Weighted clusters for a compass-type model on a six-coordinated tetragonal net, K = (1, 1)

Spins 1/2 with Pauli matrices σ = (X, Y, Z) sit on an infinite six-coordinated tetragonal net. Its 3D cell has four sites (A1 to A4), and A3(0,−1,0) is A3 shifted by (0,−1,0) cells. Each cell's twelve bonds form two symmetry classes:
class 1, K₁ = 1: x-bonds A1–A2, A1–A3(0,−1,0), A2–A4(1,−1,0), A3–A4(1,0,−1); y-bonds A1–A2(−1,−1,0), A1–A3(−1,0,0), A2–A4, A3–A4(0,−1,−1) (making separate nets)
class 2, K₂ = 1: z-bonds A1–A2(−1,0,0), A1–A3, A2–A4(1,0,0), A3–A4(0,0,−1) (making chains)
H = Σ K σᵞᵢσᵞⱼ counts each bond once. Here γ is the bond's own axis. Bound the ground-state energy per site, e.

Bounds are rounded outwards (lower ones down, upper ones up). Gaps and percentages come from the printed numbers.

Let k₁, k₂ be the means of ⟨σᵞσᵞ⟩ over each class. Then e = 2k₁ + k₂. A symmetry that permutes the bonds' axes permutes X, Y and Z with them, by a rotation that includes time reversal if the permutation is odd. A site's half of its bonds splits by axis into anticommuting sums, with norms (1, 1, 1) at A1. Their squares add, so e ≥ −√(1² + 1² + 1²) ≥ −1.7321.

Any state bounds e from above. These repeat a unit along the given cell vectors, perhaps with commuting or disjoint gates on top, so that interval arithmetic can evaluate them on the infinite lattice.
optimized unit | repeated by | e ≤
four unentangled spins | (1,0,0) (0,1,0) (0,0,1) | −1 + 10⁻⁶
four spins with 12 commuting gates exp(−iθSᶻSᶻ), one a bond, in local axes | (1,0,0) (0,1,0) (0,0,1) | −1.2286
one 16-site cluster | (2,0,0) (1,1,1) (0,2,0) | −1.1491
one 16-site cluster joined by four 4-site gates | (2,0,0) (1,1,1) (0,2,0) | −1.2206

For Anderson's cluster bound, spread one cell's total couplings, 8 for k₁ and 4 for k₂, over the matching terms in a cluster, to make an operator W. Averaged over its symmetry copies, ⟨W⟩ = 4e in the ground state, so e ≥ λ/4 for its lowest eigenvalue λ. The weights can be tuned, and other terms added with weights that cancel over equivalent places, since neither changes that average. These are five of 46 clusters tried with tuned weights, each the best trade-off of bound and simplicity in its size range, except V, picked as a weaker contrast:
I, A1 with four of its six neighbours: A1, A3, A2(−1,0,0), A2, A3(−1,0,0)
II, A1 with four of its six neighbours and two further sites: A1, A3, A2(−1,0,0), A1(0,1,0), A3(0,−1,0), A2(−1,−1,0), A1(0,−1,0)
III, A1 with its six neighbours and two further sites: A1, A3, A2(−1,0,0), A1(0,1,0), A3(0,−1,0), A2(−1,−1,0), A1(0,−1,0), A2, A3(−1,0,0)
IV, A1 with its six neighbours and four further sites: A1, A3, A2(−1,0,0), A1(0,1,0), A3(0,−1,0), A2(−1,−1,0), A1(0,−1,0), A2, A3(−1,0,0), A1(1,−1,0), A1(−1,−1,0)
V, a square with six of its 16 neighbours and one further site: A1, A2, A4, A2(−1,0,0), A1(1,0,0), A4(1,0,0), A2(1,0,0), A3, A3(0,0,1), A1(0,1,0), A4(0,−1,0)

The table has certified lower bounds on e, with the number of free weights in brackets. The gap is from a row's best bound to the best trial state's energy, relative to that energy's magnitude, 1.2286.
cluster | sites | bonds by class | equal weights | tuned weights | added pair terms | added four-site terms | gap | seconds
I | 5 | 2+2 | −1.7321 | none free | −1.7321 (3) | none free | 41% | <0.1
II | 7 | 4+4 | −1.8508 | −1.6486 (2) | −1.6486 (12) | −1.6301 (23) | 33% | 0.4
III | 9 | 6+4 | −1.7406 | −1.6131 (3) | −1.5793 (20) | not run | 29% | 1
IV | 11 | 8+4 | −1.6412 | −1.5473 (4) | −1.5009 (39) | not run | 22% | 14
V | 11 | 10+6 | −1.6170 | −1.5871 (6) | −1.5784 (42) | not run | 28% | 6
On IV, tuned weights close 23% of the gap from −1.6412 and added pair terms 11%.

Number the sites of IV from 1 to 11. Each row's terms share its weight evenly.
for | terms | equal weight | mean in a ground state of that W | tuned weight
k₁ | 1–5, 1–6 | 2 | −0.351 | 3.6
k₁ | 1–8, 1–9 | 2 | −0.536 | 2.4
k₁ | 2–4, 3–4 | 2 | −0.650 | 0.9
k₁ | 5–10, 6–11 | 2 | −0.650 | 1.1
k₂ | 1–2, 1–3 | 2 | −0.444 | 2.9
k₂ | 5–7, 6–7 | 2 | −0.650 | 1.1
Equal weights let k₁ be −0.650 on 2–4 but −0.351 on the equivalent 1–5. Tuning gives these two terms the weights 0.45 and 1.8, and both means become −0.513 in a mixture of the tuned W's lowest states. With these rounded weights, interval Cholesky factorization proves W ≥ −6.1896, so e ≥ −1.5474. The table's −1.5473 comes from a separate certificate, with the weights tuned to seven decimals.

That optimum still tells apart operators that the lattice makes equivalent. Added terms equalize the set below, the best of up to four tried, using one of the 35 further free weights.
added terms | mean beforehand | weight
Z₂Z₃ | 0.654 | 0.635
Z₅Z₆ | 0.260 | −0.635
The six earlier weights are now 4.192, 2.63, 0, 1.178, 3.398, 0.602. With this rounding, W ≥ −6.0040, so e ≥ −1.5010, a gain of 0.0464. The table's −1.5009 comes from a separate certificate, with all 39 free weights tuned to seven decimals.

The best lower bound is the table's entry for IV with added pair terms, whose certificate isn't printed. So −1.5009 ≤ e ≤ −1.2286, which is 0.2286 to 0.5009 below the unentangled state's −1. Diagonalizing 16 sites with periods (2,0,0) (0,2,0) (0,0,1) gives an uncertified −1.3802.
uncertified mean | optimum of cluster IV | best trial state | difference × coefficient in e
k₁ | −0.5246 | −0.5096 | 0.0300
k₂ | −0.4516 | −0.2094 | 0.2422
The last column adds up to 0.2722, which differs from cluster IV's gap of 0.2723 owing to rounding.

Retuning cluster IV, without added terms, at other values of K₂ gives these bounds, beside its uncertified means:
K₂ | e ≥ | k₁ | k₂
0.25 | −1.3016 | −0.63 | −0.13
0.5 | −1.3507 | −0.61 | −0.26
0.75 | −1.4327 | −0.57 | −0.39
1.25 | −1.6923 | −0.45 | −0.64
1.5 | −1.8631 | −0.39 | −0.73
2 | −2.2594 | −0.28 | −0.84
Used as a trial state at another K₂, the original ground state has energy e + (k₂)(K₂ − 1), which can't be below that row's bound. Since e ≤ −1.2286, K₂ = 0.25 gives k₂ ≤ (−1.3016 + 1.2286)/(−0.75) ≤ 0.098.